Closed-form bounds for a C₂₂H₁₆ hydrocarbon with four hexagons in the Hubbard model

The molecule is C₂₂H₁₆, with the SMILES C=Cc1c(-c2ccccc2)ccc2cc3ccccc3cc12. Its 22 carbons, numbered in that order, have one π orbital each, and the 25 bonds are 1–2–…–10, 11–12–…–22, 3–22, 4–11, 5–10, 13–22 and 15–20. The Hamiltonian is H = −t Σ hᵢⱼ + U Σ nᵢ↑nᵢ↓, where hᵢⱼ = Σσ (c†ᵢσ cⱼσ + h.c.) hops along a bond. Here t = 1 and U = 3, so energies are in units of t.

We bracket E₀, the lowest energy of this finite lattice model with 22 π electrons, from the bond graph and its spectrum. Working figures are rounded, while bounds come from interval arithmetic.

Bounds are rounded outwards (lower ones down, upper ones up), and working figures to the nearest. Gaps and percentages come from the printed bounds.

The graph is bipartite, with the 11 atoms 1, 3, 5, 7, 9, 11, 13, 15, 17, 19 and 21 on one sublattice and 11 on the other, so by Lieb's theorem the ground state has spin 0. Its adjacency matrix A has no zero eigenvalues, and the eigenvalues are ±x, where y = x² solves y¹¹ − 25y¹⁰ + 265y⁹ − … − 64 = 0. So x = 2.48938, 2.22467, 1.96524, 1.59335, 1.46928, 1.24499, 1.16072, 1, 0.87739, 0.71118 and 0.34821. Dropping the repulsion gives E₀ ≥ −2Σx ≥ −30.169.

At half filling the repulsion equals 1.5Σ(nᵢ − 1)². Give each atom all of its repulsion and half of each hop. Its d neighbours act as one orbital with hopping √d/2, so that star's lowest energy is 0.75 − √(0.5625 + d). With one of degree 1, 14 of degree 2 and seven of degree 3, E₀ ≥ −0.5000 − 14×0.8508 − 7×1.1375 = −20.3737.

Langer and Mattis's bound splits H − 16.5 by spin, into two copies of Tσ + 0.75Σsᵢ(nᵢσ − ½), where Tσ is one spin's hopping and sᵢ = 2nᵢ,−σ − 1 = ±1 is conserved. With s the diagonal matrix of those signs, each is at least −½tr√(A² + 0.5625 − 0.75(As + sA)). Changing sign on one sublattice reverses only the last term, so by concavity it can be dropped:
E₀ ≥ 16.5 − tr√(A² + 0.5625) ≈ 16.5 − 2(2.5999 + 2.3477 + 2.1035 + 1.7610 + 1.6496 + 1.4534 + 1.3819 + 1.2500 + 1.1543 + 1.0336 + 0.8269) = −18.6236, and the certified bound is E₀ ≥ −18.624.

For upper bounds, let the two spins fill the negative levels of −A with opposite staggered potentials ±Δ. At Δ = 0.9, with ω = √(x² + Δ²), each eigenvalue ±x contributes −x²/ω to the hopping energy and Δ/ω to the total staggered moment.

x | eigenvalues | ω | x²/ω | Δ/ω
2.48938 | 2 | 2.6471 | 2.3411 | 0.3400
2.22467 | 2 | 2.3998 | 2.0623 | 0.3750
1.96524 | 2 | 2.1615 | 1.7868 | 0.4164
1.59335 | 2 | 1.8300 | 1.3873 | 0.4918
1.46928 | 2 | 1.7230 | 1.2529 | 0.5223
1.24499 | 2 | 1.5362 | 1.0090 | 0.5859
1.16072 | 2 | 1.4688 | 0.9173 | 0.6127
1.00000 | 2 | 1.3454 | 0.7433 | 0.6689
0.87739 | 2 | 1.2569 | 0.6125 | 0.7160
0.71118 | 2 | 1.1471 | 0.4409 | 0.7846
0.34821 | 2 | 0.9650 | 0.1256 | 0.9326

The hopping energy is −25.3580, and the moment per atom is m = 0.58602. Each atom's double occupancy is (1 − mᵢ²)/4, and uneven moments only lower the total, so this spin-density wave's repulsion is at most 16.5(1 − m²) ≈ 10.8336, and E₀ ≤ −14.524. A self-consistent unrestricted determinant reaches −14.585, with |n↑ − n↓| = 0.77 (1), 0.63 (14), 0.62 (21), 0.61 (2), 0.60 (12, 16), 0.59 (11, 19), 0.58 (6, 10), 0.57 (8, 17, 18), 0.56 (7, 9), 0.51 (3, 4), 0.48 (5, 22), 0.47 (13) and 0.46 (15, 20) on the atoms in brackets.

The free determinant Φ can also be mixed with Σ(nᵢ↑ − ½)(nᵢ↓ − ½)Φ. Φ's bond orders pᵢⱼ = (sign A)ᵢⱼ are 0.888 (1–2), 0.442 (2–3), 0.616 (3–4), 0.491 (3–22), 0.389 (4–5), 0.555 (4–11), 0.612 (5–6), 0.679 (6–7), 0.658 (7–8), 0.740 (11–12), 0.524 (12–13), 0.612 (13–14), 0.486 (13–22), 0.601 (14–15), 0.537 (15–16), 0.487 (15–20), 0.736 (16–17), 0.588 (17–18), 0.735 (18–19), 0.539 (19–20), 0.598 (20–21) and 0.622 (21–22) up to symmetry. Before rounding, they have Σp⁴ = 4.07959 over all pairs and Σp³ = 6.01404 over bonds. By Wick's theorem the new state has norm² v = (22 + 2×4.07959)/16 = 1.88495, and lies (30.16882 + 2×6.01404)/(4v) = 5.59655 above Φ. This two-state mixture has about −13.66882 + 2.798275 − √(2.798275² + 9v), and gives E₀ ≤ −15.849.

A product of singlets puts the six-electron ground state on the hexagons {3, 4, 11, 12, 13, 22}, {5, 6, 7, 8, 9, 10} and {15, 16, 17, 18, 19, 20} (at most −4.4333 each) and the two-electron one on 1–2 (1.5 − √6.25 = −1.0000), and leaves one electron on each of atoms 14 and 21. The other six bonds average to zero, so E₀ ≤ −14.299.

With the two-state mixture, −18.624 ≤ E₀ ≤ −15.849, a gap of 18% of that state's binding energy from separate atoms. Redoing the closed-form constructions at other U, with Δ retuned (to 0, the free determinant, for U ≤ 2), gives:

U | E₀ ≥ | ≤ spin-density wave | ≤ two-state mixture | ≤ product of singlets | gap to the best of these
0.5 | −27.585 | −27.418 | −27.501 | −23.591 | 0.31%
1 | −25.316 | −24.668 | −24.987 | −21.364 | 1.3%
2 | −21.563 | −19.168 | −20.291 | −17.464 | 6.3%
4 | −16.290 | −11.497 | −11.534 | −11.834 | 38%
8 | −10.538 | −6.107 | 5.296 | −6.616 | 59%
16 | −5.925 | −3.106 | 38.485 | −3.427 | 73%